Local energies for the quantum dimer model on a graph of ten sites and 17 bonds

The bonds ⟨ij⟩ are 1–2, 1–3, 2–3, 2–4, 3–4, 3–5, 3–6, 4–6, 5–6, 5–7, 5–8, 6–8, 6–9, 7–8, 8–9, 8–10, 9–10. The states are the coverings of all sites by disjoint bonds. Each way of re-pairing two dimers has amplitude −t, and adds v to the energy of the covering that allows it. Enclose the lowest eigenvalue E₀ for
  (a) t = 1; v = 5
  (b) t = 1; v = 3

Bounds are rounded outwards (lower ones down, upper ones up). Percentages come from the rounded numbers as printed.

(a) No off-diagonal element is positive, so by Perron–Frobenius some ground state is nonnegative and has every symmetry. The amplitudes are ψ₁ on [1–2 3–4 5–6 7–8 9–10], ψ₂ on [1–2 3–4 5–7 6–8 9–10], ψ₃ on [1–2 3–4 5–7 6–9 8–10], ψ₄ on [1–2 3–5 4–6 7–8 9–10], ψ₅ on [1–3 2–4 5–6 7–8 9–10], ψ₆ on [1–3 2–4 5–7 6–8 9–10], ψ₇ on [1–3 2–4 5–7 6–9 8–10]. On the amplitudes, H acts as
  (Hψ)₁ = 15ψ₁ − ψ₂ − ψ₄ − ψ₅
  (Hψ)₂ = −ψ₁ + 15ψ₂ − ψ₃ − ψ₆
  (Hψ)₃ = −ψ₂ + 10ψ₃ − ψ₇
  (Hψ)₄ = −ψ₁ + 5ψ₄
  (Hψ)₅ = −ψ₁ + 10ψ₅ − ψ₆
  (Hψ)₆ = −ψ₂ − ψ₅ + 15ψ₆ − ψ₇
  (Hψ)₇ = −ψ₃ − ψ₆ + 10ψ₇
The row sums are 12, 12, 8, 4, 8, 12, 8, so E₀ ≥ 4 (Gershgorin).

For any positive ψ, the lowest level is a weighted average of the entry-by-entry ratios Hψ/ψ, as the overlap of ψ with that nonnegative ground state shows. So the least ratio is a lower bound (Barta), while ⟨H⟩ is an upper bound. ψ = (1, 1, 1, 6, 1, 1, 1) gives Hψ = (7, 12, 8, 29, 8, 12, 8), with ratios of about 7, 12, 8, 4.83, 8, 12, 8. The least gives E₀ ≥ 29/6 ≥ 4.8333, and ⟨H⟩ = (7 + 12 + 8 + 174 + 8 + 12 + 8)/(1 + 1 + 1 + 36 + 1 + 1 + 1) = 229/42 ≤ 5.4524.

ψ = (2, 1, 1, 18, 1, 1, 1) gives Hψ = (10, 11, 8, 88, 7, 12, 8), with ratios of about 5, 11, 8, 4.89, 7, 12, 8. The least gives E₀ ≥ 44/9 ≥ 4.8888, and ⟨H⟩ = (20 + 11 + 8 + 1584 + 7 + 12 + 8)/(4 + 1 + 1 + 324 + 1 + 1 + 1) = 550/111 ≤ 4.9550.

ψ = (8, 1, 1, 77, 2, 1, 1) gives Hψ = (40, 5, 8, 377, 11, 11, 8), with ratios of about 5, 5, 8, 4.90, 5.5, 11, 8. The least gives E₀ ≥ 377/77 ≥ 4.8961, and ⟨H⟩ = (320 + 5 + 8 + 29029 + 22 + 11 + 8)/(64 + 1 + 1 + 5929 + 4 + 1 + 1) ≤ 4.8997.

Hence 4.8961 ≤ E₀ ≤ 4.8997, a gap of 3.6% of the trial energy's depth below the best unsymmetrized configuration (at 5). Numerically (uncertified) E₀ ≈ 4.89791, so the lower bound has 50% of the slack.

(b) Now
  (Hψ)₁ = 9ψ₁ − ψ₂ − ψ₄ − ψ₅
  (Hψ)₂ = −ψ₁ + 9ψ₂ − ψ₃ − ψ₆
  (Hψ)₃ = −ψ₂ + 6ψ₃ − ψ₇
  (Hψ)₄ = −ψ₁ + 3ψ₄
  (Hψ)₅ = −ψ₁ + 6ψ₅ − ψ₆
  (Hψ)₆ = −ψ₂ − ψ₅ + 9ψ₆ − ψ₇
  (Hψ)₇ = −ψ₃ − ψ₆ + 6ψ₇
The row sums are 6, 6, 4, 2, 4, 6, 4, so E₀ ≥ 2.

ψ = (1, 1, 1, 4, 1, 1, 1) gives Hψ = (3, 6, 4, 11, 4, 6, 4), with ratios 3, 6, 4, 2.75, 4, 6, 4. The least gives E₀ ≥ 11/4 = 2.75, and ⟨H⟩ = (3 + 6 + 4 + 44 + 4 + 6 + 4)/(1 + 1 + 1 + 16 + 1 + 1 + 1) = 71/22 ≤ 3.2273.

ψ = (2, 1, 1, 10, 1, 1, 1) gives Hψ = (6, 5, 4, 28, 3, 6, 4), with ratios 3, 5, 4, 2.8, 3, 6, 4. The least gives E₀ ≥ 14/5 = 2.8, and ⟨H⟩ = (12 + 5 + 4 + 280 + 3 + 6 + 4)/(4 + 1 + 1 + 100 + 1 + 1 + 1) = 314/109 ≤ 2.8808.

ψ = (13, 3, 2, 72, 5, 2, 2) gives Hψ = (37, 10, 7, 203, 15, 8, 8), with ratios of about 2.85, 3.33, 3.5, 2.82, 3, 4, 4. The least gives E₀ ≥ 203/72 ≥ 2.8194, and ⟨H⟩ = (481 + 30 + 14 + 14616 + 75 + 16 + 16)/(169 + 9 + 4 + 5184 + 25 + 4 + 4) ≤ 2.8243.

Hence 2.8194 ≤ E₀ ≤ 2.8243, a gap of 2.8% of the trial energy's depth below the best unsymmetrized configuration (at 3). Numerically E₀ ≈ 2.82278, so the lower bound has 69% of the slack.